Is there a gap in a qubit chain with the moves 0001 ↔ 1000, 0010 ↔ 0100 and 0111 ↔ 1110?

Each site of an infinite chain has the states |0⟩, |1⟩, and H = Σhᵢ, where hᵢ acts on 4 consecutive sites as 2P₁ + P₂ + 2P₃ + P₄, with orthogonal projectors on
P₁: |0001⟩ − 2|1000⟩
P₂: 3|0010⟩ − |0100⟩
P₃: 3|0111⟩ − 2|1110⟩
P₄: the span of |1011⟩, |1100⟩
Bound Δ, the infimum of the positive spectrum over all finite defects and domain walls between zero-energy states.

All bounds are rounded outwards (lower ones down, upper ones up). The percentage width comes from the printed bounds, as does the percentage after “at least”, which is rounded down.

The moves conserve the count N(1). Up to period 3, the repeating patterns on which no term acts are 0, 1 and 01.

Upper bounds. H maps a finite defect in such patterns only to other shapes and positions of it, and any positive level among these is at least Δ (z is the Bloch phase per step, tried at ±1). A search of hundreds of defects for low levels gave these examples:
- …111 0 111… only hops, in steps of 3. On it 13H = 39 − 12z − 12z⁻¹. At z = 1 this is 15/13.
- …000 1 000… only hops, in steps of 1. On it 10H = 30 − 3z − 3z⁻¹ − 8z³ − 8z⁻³. At z = 1 this is 4/5.
- …1010 0101… only hops, in steps of 2. On it 10H = 10 − 3z − 3z⁻¹. At z = 1 this is 2/5.
- …1010 01 1010… reaches more than 1000 shapes. Keeping 3, 10, 40, 200, 1000 of them, always adding the narrowest neighbour (widths up to 6, 20, 80, 400, 2000), and minimizing ⟨H²⟩/⟨H⟩, which ignores zero modes, gives Δ ≤ 0.0537, 0.0527, 0.0527, 0.0527, 0.0527.

On 5 sites, h₁+h₂ splits the strings on which it acts into connected classes. Those with the lowest nonzero levels are:
00001 00010 00100 01000 10000: [[4,0,0,−8,0], [0,13,−3,0,−8], [0,−3,10,−3,0], [−8,0,−3,17,0], [0,−8,0,0,16]]/10, characteristic polynomial x(2500x⁴ − 15000x³ + 30975x² − 25200x + 6644), eigenvalues 0, 0.517, 1.05, 2.13, 2.30
00011 10001 11000: [[2,−4,0], [−4,10,−4], [0,−4,13]]/5, characteristic polynomial 25x³ − 125x² + 144x − 4, eigenvalues 0.0285, 1.74, 3.23
00111 01110 11100: [[18,−12,0], [−12,26,−12], [0,−12,21]]/13, characteristic polynomial 169x³ − 845x² + 1104x − 324, eigenvalues 0.414, 1.50, 3.08
10111 11110: [[31,−12], [−12,8]]/13, characteristic polynomial 13x² − 39x + 8, eigenvalues (39 − √1105)/26, (39 + √1105)/26

On 7 sites, h₁+h₂+h₃+h₄ has these lowest classes:
0000001 0000010 0000100 0001000 0010000 0100000 1000000: [[4,0,0,−8,0,0,0], [0,13,−3,0,−8,0,0], [0,−3,14,−3,0,−8,0], [−8,0,−3,30,−3,0,−8], [0,−8,0,−3,26,−3,0], [0,0,−8,0,−3,17,0], [0,0,0,−8,0,0,16]]/10, eigenvalues 0.114, 0.511, 1.13, 1.33, …
the 21 strings connected to 0000011: eigenvalues 0.127, 0.136, 0.453, 0.641, …
the 20 strings connected to 0000111: eigenvalues 0.133, 0.446, 0.712, 0.874, …
0010110 0100110 (and 3 more with this spectrum): [[19,−3], [−3,1]]/10, characteristic polynomial 10x² − 20x + 1, eigenvalues (10 − 3√10)/10, (10 + 3√10)/10
0101111 0111101 1110101: [[31,−12,0], [−12,26,−12], [0,−12,8]]/13, characteristic polynomial 169x³ − 845x² + 974x − 64, eigenvalues 0.0699, 1.65, 3.28
0111111 1110111 1111110: [[18,−12,0], [−12,39,−12], [0,−12,8]]/13, characteristic polynomial 169x³ − 845x² + 870x − 144, eigenvalues 0.204, 1.14, 3.66
1101111 1111101: [[31,−12], [−12,8]]/13, characteristic polynomial 13x² − 39x + 8, eigenvalues (39 − √1105)/26, (39 + √1105)/26

Lower bounds. Let εₘ be the least nonzero level of m consecutive terms with open ends. Terms more than 3 apart commute, so their products are ≥ 0, and ‖h‖ ≤ 2. Squaring the block and adding its translates, as Knabe did, then gives Δ ≥ (mεₘ − 3² × 2)/(m − 3), which no length below makes positive. More flexibly, a semidefinite program makes Σᵢⱼhᵢhⱼ/(m − |i − j|) − γΣhᵢ/m + Y⊗1 − 1⊗Y ≥ 0 on the block, where Y acts on the excited states of m − 1 terms, within each class of strings that they connect. Over all translates Y cancels and only distant products are missing, so H² ≥ γH and Δ ≥ γ.
m | largest matrix | εₘ ≥ | in the class of | unknowns in Y | γ | seconds
4 | 21 | 0.0513 | 0010110 | 154 | fails (≈ −0.35) | 0.07
5 | 48 | 0.00501 | 11001010 | 632 | 0.0396 | 0.3
6 | 94 | 0.00501 | 011001010 | 2683 | 0.0396 | 3
7 | 194 | 0.000544 | 1100101010 | – | not run | 0.1

What mattered at m = 5. Each version of that inequality is limited by a worst block state (uncertified), whose products at distance 0, 1, … add up to about the best γ, in units of its energy. With Y = 0 it has 37, 13, 6, 44, ≈0% of its energy on successive terms, whereas Y forces equal shares.
version | % of its energy in the leading parts of h | products by distance | γ
Y = 0 | P₄: 51, P₃: 42, P₂: 7 | 1.424, 0.169, −0.673, −2.054, ≈0 | none
no products beyond distance 3 | P₂: 50, P₄: 50, the rest: <1 | 1.000, ≈0, −1.336, −0.0001 | none
full | P₂: 52, P₄: 48 | 1.0000, ≈0, −0.9999, ≈0, 0.0396 | 0.0396

So 0.0396 ≤ Δ ≤ 0.0527, a width of 25% of the upper bound. The level ε₇ ≤ 0.000545, with 45, ≈0, 50, ≈0, 5, ≈0, <1% of its energy on successive terms, lies at least 98% below Δ: the ends put it inside the bulk gap.